A moment bootstrap for the Hubbard model on the square lattice of plaquettes at n = 1

Spin-½ electrons move on an infinite two-dimensional lattice with sites A, B, C and D in each cell. Each cell's bonds, with the far end's cell offset in brackets, are of two types:
  α (in plaquettes): A–B, A–C, B–D, C–D, with t = 1
  β (between plaquettes): B–A(1,0), D–C(1,0), C–A(0,1), D–B(0,1), with t = 0.3
Each site has four bonds.

  H = −Σ_bonds t T_ij + Σ_sites (U/2) q_i²,

with T_ij = Σ_σ (c†_iσ c_jσ + h.c.) and q_i = n_i − 1. Here U = 3. There is n = 1 electron per site, and e is the ground-state energy per site. Which families of operators raise the lower bound on e most?

Bounds on e are rounded outwards (lower ones down, upper ones up). Gaps and percentages come from the rounded bounds.

For any operators O_a, the matrix ⟨O_a† O_b⟩ is positive semidefinite. The expectation values (moments) of a ground state averaged over the symmetries of H, particle–hole included, obey this. So the least energy of all symmetric moments that do, and that have the given density, is a lower bound, which a sum of squares certifies. Sites are named by position, so B10 is site B of cell (1,0). The equation of motion
  [c↑(A11), H] = −0.3 [c↑(B01) + c↑(C10)] + 3(n↓(A11) − ½) c↑(A11) − [c↑(B11) + c↑(C11)]
suggests which O to try.

Positive density matrices on single bonds, kept throughout, give e ≥ −1.9561. At that optimum the amplitudes g = ⟨c†_i↑ c_j↑⟩ around a site have Σg² = 4 × 0.4804² ≈ 0.923, above Pauli's limit ⟨n↑⟩(1 − ⟨n↑⟩) = 0.500 × 0.500 ≈ 0.250. Operators are taken from windows: those of radius 0 to 3, counted in bonds, around the sites B00 A10 hold 2, 8, 18 and 32 sites. Taking as O every c_i and c†_i in the largest window gives −1.0772. That optimum has Σg² = 2 × 0.242² + 2 × 0.169² ≈ 0.174. The site is empty, spin up, spin down or doubly occupied with probabilities 0.0312, 0.4688, 0.4688 and 0.0312, for which Cauchy–Schwarz allows 0.4688(√0.0312 + √0.0312)² ≈ 0.059, so no state has these moments. Adding b_iσ = (2n_i,−σ − 1)c_iσ gives −0.7443. With windows of radius 0, 1, 2 and 3 this bound is −1.9561, −0.9061, −0.7498 and −0.7443.

Upper bounds come from trial states. Uncorrelated sites, filled at random so as to minimize just the on-site terms, have energy 0. A Hartree–Fock state (local spins up to 0.36, hardly any net spin) gives e ≤ −0.5794. Separate strips holding 3/4 of the bonds, in matrix-product states of bond dimension 120, give e ≤ −0.6200. A gap is the distance from a lower bound to −0.6200, relative to the energy 0.6200 gained over the uncorrelated sites.

Each round now tries every remaining family and keeps the best. One-site operators fill the window of radius 2, and the others that of radius 1, which has 9 bonds. Here a pair i, j is a bond; l is two bonds from i; S is the spin. Adjoints and all spin components are included. The 4-site ρ is the density matrix of the sites B00 D00 A10 C10. A ground state also has ⟨[H, O]⟩ = 0, which is tried for number-conserving O of low degree whose equation needs no new moments. Each entry is the rise of the rounded lower bound, in percent of the distance 0.1243 from −0.7443 to the upper bound, and 0 stands for anything under 0.05.
family | new moments at first | round 1 | round 2 | round 3 | round 4 | round 5 | round 6
{n_i, n_i², S_i, c†_i c_j} | 137 | 0 | 0 | 0 | 0 | 0 | 0.1
{c_i c_i, c_i c_j} | 48 | 0 | 0 | 0 | 0 | 0 | 0.2
q_i c_j | 116 | 4.0 | 0.5 | 0.6 | 0.2 | 0.3 | 0.4
S_i c_j | 132 | 42.2 | kept | kept | kept | kept | kept
c†_i c_j c_j | 114 | 1.4 | 0.2 | 0.3 | 0.3 | 0.4 | kept
S_i S_j | 34 | 0 | 0 | 0 | 0 | 0 | 0
S_i b_j | 132 | 9.8 | 3.1 | 4.7 | kept | kept | kept
q_i b_j | 116 | 5.7 | 0 | 0.3 | 0.2 | 0.2 | 0.3
c_i c_l | 62 | 0 | 0 | 0 | 0 | 0 | 0
S_i c_l | 280 | 38.5 | 10.6 | kept | kept | kept | kept
4-site ρ | 160 | 0 | 1.0 | 0.1 | 0.3 | kept | kept
⟨[H, O]⟩ = 0 | 0 | 0 | 0.2 | 0.2 | 0 | 0.1 | 0.1
Once S_i c_j is in, the gain from 4-site ρ grows from 0% to 1.0%. Most of what S_i c_l offered in round 1 is also supplied by S_i c_j. Most of what S_i b_j offered in round 1 is also supplied by S_i c_j.

In the ladder each row adds to those above it. The last columns are some uncertified means at one optimum. Sums and limits use their unrounded values.
added | moments | largest matrix | seconds for this solve alone | lower bound | gap | q_i² | T_ij on α | T_ij on β | S_i·S_j on α | S_i·S_j on β | Σg² | its Cauchy–Schwarz limit
bonds only | 13 | 4 | <0.1 | −1.9561 | 216% | 0.361 | 1.922 | 1.922 | −0.479 | −0.479 | 0.923 | 0.231
c_i | 30 | 32 | <0.1 | −1.0772 | 74% | 0.062 | 0.968 | 0.677 | −0.703 | −0.574 | 0.174 | 0.059
b_i | 74 | 64 | <0.1 | −0.7443 | 20% | 0.181 | 0.915 | 0.335 | −0.456 | −0.275 | 0.119 | 0.148
S_i c_j | 206 | 82 | 0.1 | −0.6918 | 12% | 0.210 | 0.887 | 0.396 | −0.313 | −0.160 | 0.118 | 0.166
S_i c_l | 523 | 106 | 0.4 | −0.6786 | 9.5% | 0.213 | 0.880 | 0.396 | −0.305 | −0.102 | 0.116 | 0.168
S_i b_j | 776 | 124 | 0.8 | −0.6728 | 8.5% | 0.215 | 0.881 | 0.380 | −0.312 | −0.105 | 0.115 | 0.169
4-site ρ | 912 | 124 | 1 | −0.6724 | 8.5% | 0.215 | 0.882 | 0.379 | −0.313 | −0.105 | 0.115 | 0.169
c†_i c_j c_j | 1109 | 142 | 2 | −0.6719 | 8.4% | 0.216 | 0.881 | 0.381 | −0.313 | −0.108 | 0.115 | 0.169
q_i c_j | 1325 | 160 | 2 | −0.6714 | 8.3% | 0.216 | 0.881 | 0.382 | −0.311 | −0.108 | 0.115 | 0.169
all the others at once | 1802 | 178 | 4 | −0.6695 | 8.0% | 0.223 | 0.887 | 0.389 | −0.307 | −0.106 | 0.117 | 0.173
A spin with four neighbours has Σ_j S_i·S_j ≥ −1.5. In the row 'b_i', a site holds a spin with probability 0.820, which allows −1.230, yet the sum is −1.462. The later rows respect this to 0.01.

From the bound −0.6714 after round 6, leaving out c_i costs 0.2285; b_i costs 0.1270; S_i c_l costs 0.0136; S_i c_j costs 0.0064; S_i b_j costs 0.0051; c†_i c_j c_j costs 0.0006; q_i c_j costs 0.0005; 4-site ρ costs 0.0005.

The gap 0.0495 of the best bound splits among the terms of H by the difference of their uncertified means:
term | coefficient per site | mean in the bound | in the best trial state | part of the gap
q_i² | 1.5 | 0.22298 | 0.18929 | −0.0505
T_ij on α bonds | −1 | 0.88733 | 0.87238 | 0.0150
T_ij on β bonds | −0.3 | 0.38857 | 0.10533 | 0.0850

Result: −0.6695 ≤ e ≤ −0.6200, a gap of 8.0%. The best mean-field energy found, −0.5794, is too high by 0.0406 to 0.0901.